Bound states of a network with twelve attractive vertices and two leads

The wires are BD, CI, DF, EG of length 1; AB, AC, BC, HJ, IL, JL, KM of length 2; CD, DE, FH, GI, JK of length 3. Half-infinite leads start at C and I. A continuous ψ has the energy ∫ψ′² + Σαψ(vertex)², with α = −3/2 at C and F; α = −1 at B, D, E, G, I and K; α = −1/2 at A, H, L and M; α = 0 at J. Count the levels λ = −κ² below the continuum, and bound them.

Bounds on λ and κ are rounded outwards (lower ones down, upper ones up), and for the supersolution κ coth κℓ is rounded down and κ/sinh κℓ up. Percentages and factors come from the printed bounds, and are rounded up.

For given vertex values, named after the vertices, the least energy is approached with ψ linear on the wires and nearly constant on the leads:

A²/2 + B² + 5C²/6 + 5D²/3 + E²/3 − F²/6 + G²/3 + H²/3 + 5I²/6 + 4J²/3 − K²/6 + L²/2 − AB − AC − BC − 2BD − 2CD/3 − 2CI − 2DE/3 − 2DF − 2EG − 2FH/3 − 2GI/3 − HJ − IL − 2JK/3 − JL − KM
= (1/2)(A − B − C)² + (1/2)(B − 2C − 2D)² − (5/3)(C + 7D/5 + 3I/5)² + (1/3)(E − D − 3G)² − (1/6)(F + 6D + 2H)² − (8/3)(G + 3D/8 + I/8)² + (359/40)(D + 80H/359 + 61I/359)² + (199/359)(H − 122I/199 − 359J/398)² + (401/398)(I − 122J/401 − 199L/401)² + (101/401)(L − 523J/202)² − (545/606)(J + 202K/545)² − (47/1090)(K + 545M/47)² + (545/94)M².

With five negative squares, there are exactly five negative levels.

Cutting every wire at its midpoint lowers all levels, and forcing ψ = 0 at a vertex's neighbours raises the lowest. Either way, each attractive vertex is left at the centre of a star, whose κ solves one equation.

vertex | cut star | pinned star
A, L | κ[2 tanh(κ)] = 1/2, κ ≤ 0.522 | unbound: Σ1/ℓ = 1 ≥ 1/2
B | κ[tanh(κ/2) + 2 tanh(κ)] = 1, κ ≤ 0.67 | unbound: Σ1/ℓ = 2 ≥ 1
C | κ[1 + tanh(κ/2) + 2 tanh(κ) + tanh(3κ/2)] = 3/2, κ ≤ 0.523 | unbound: Σ1/ℓ = 7/3 ≥ 3/2
D | κ[2 tanh(κ/2) + 2 tanh(3κ/2)] = 1, κ ≤ 0.538 | unbound: Σ1/ℓ = 8/3 ≥ 1
E, G | κ[tanh(κ/2) + tanh(3κ/2)] = 1, κ ≤ 0.816 | unbound: Σ1/ℓ = 4/3 ≥ 1
F | κ[tanh(κ/2) + tanh(3κ/2)] = 3/2, κ ≤ 1.065 | κ[coth(κ) + coth(3κ)] = 3/2, κ ≥ 0.363
H | κ[tanh(κ) + tanh(3κ/2)] = 1/2, κ ≤ 0.475 | unbound: Σ1/ℓ = 5/6 ≥ 1/2
I | κ[1 + tanh(κ/2) + tanh(κ) + tanh(3κ/2)] = 1, κ ≤ 0.449 | unbound: Σ1/ℓ = 11/6 ≥ 1
K | κ[tanh(κ) + tanh(3κ/2)] = 1, κ ≤ 0.714 | κ[coth(2κ) + coth(3κ)] = 1, κ ≥ 0.323
M | κ[tanh(κ)] = 1/2, κ ≤ 0.772 | unbound: Σ1/ℓ = 1/2 ≥ 1/2

So −1.14 ≤ λ₁ ≤ −0.131.

For given vertex values, the least energy plus κ²∫ψ² is a quadratic form. Its matrix Q has the diagonal α + κ×(leads) + Σκ coth κℓ and the off-diagonals −κ/sinh κℓ. At κ = 0.76, (κ coth κℓ, κ/sinh κℓ) is (1.185, 0.910) for ℓ = 1; (0.836, 0.350) for ℓ = 2; (0.776, 0.158) for ℓ = 3. Rounded down and applied to (6, 13, 6, 21, 50, 44, 49, 7, 6, 2, 3, 3, 4), Q gives

A: 1.172×6 − 0.350×(13 + 6) = 0.382
B: 1.857×13 − 0.350×(6 + 6) − 0.910×21 = 0.831
C: 2.893×6 − 0.350×(6 + 13) − 0.158×21 − 0.910×6 = 1.93
D: 2.922×21 − 0.910×(13 + 44) − 0.158×(6 + 50) = 0.644
E: 0.961×50 − 0.158×21 − 0.910×49 = 0.142
F: 0.461×44 − 0.910×21 − 0.158×7 = 0.068
G: 0.961×49 − 0.910×50 − 0.158×6 = 0.641
H: 1.112×7 − 0.158×44 − 0.350×2 = 0.132
I: 2.557×6 − 0.910×6 − 0.158×49 − 0.350×3 = 1.09
J: 2.448×2 − 0.350×(7 + 3) − 0.158×3 = 0.922
K: 0.612×3 − 0.158×2 − 0.350×4 = 0.12
L: 1.172×3 − 0.350×(6 + 2) = 0.716
M: 0.336×4 − 0.350×3 = 0.294

Such a positive vector with no negative row (a supersolution) makes Q positive semidefinite, so λ₁ ≥ −0.5776. In general Q has one negative pivot for each level below −κ². Take the pivots from A to M.

At κ = 0.754 they are 1.16, 1.74, 2.64, 2.37, 0.943, 0.099, 0.037, 0.606, 0.536, 2.01, 0.590, 0.764, 0.122, and at 0.753 the negative one is L's −31, so −0.5686 ≤ λ₁ ≤ −0.5670.
At κ = 0.7 they are 1.08, 1.61, 2.39, 2.14, 0.865, −0.024, 0.162, 0.196, 1.70, 1.41, 0.490, 0.960, 0.015, and at 0.699 the negative ones are F's −0.026 and J's −0.23, so −0.4900 ≤ λ₂ ≤ −0.4886.
At κ = 0.692 they are 1.07, 1.60, 2.35, 2.11, 0.854, −0.043, 0.031, −2.10, 2.33, 2.34, 0.486, 0.944, 0.0022, and at 0.691 the negative ones are F's −0.045, H's −3.5 and M's −8.0×10⁻⁵, so −0.4789 ≤ λ₃ ≤ −0.4774.
At κ = 0.402 they are 0.707, 0.974, 0.800, −0.157, 0.980, 3.33, −1.23, 0.577, 0.298, 1.15, 0.024, 0.00023, −755, and at 0.401 the negative ones are D's −0.18, G's −1.2, L's −0.030 and M's −5.7, so −0.16161 ≤ λ₄ ≤ −0.16080.
At κ = 0.174 they are 0.540, 0.605, −0.801, 4.41, 0.350, −0.366, −2.34, 0.674, 1.51, 0.961, −0.223, 0.179, 0.0035, and at 0.173 the negative ones are C's −0.81, F's −0.37, G's −2.3, K's −0.22 and M's −0.010, so −0.03028 ≤ λ₅ ≤ −0.02992.

Against those upper bounds, κ² of the deepest cut stars overstates the binding energies by at most a factor of 2.1, 37%, 40%, a factor of 3.8 and a factor of 18, and the supersolution, with κ set just above the numerical ground state's, overstates the first by at most 1.9%.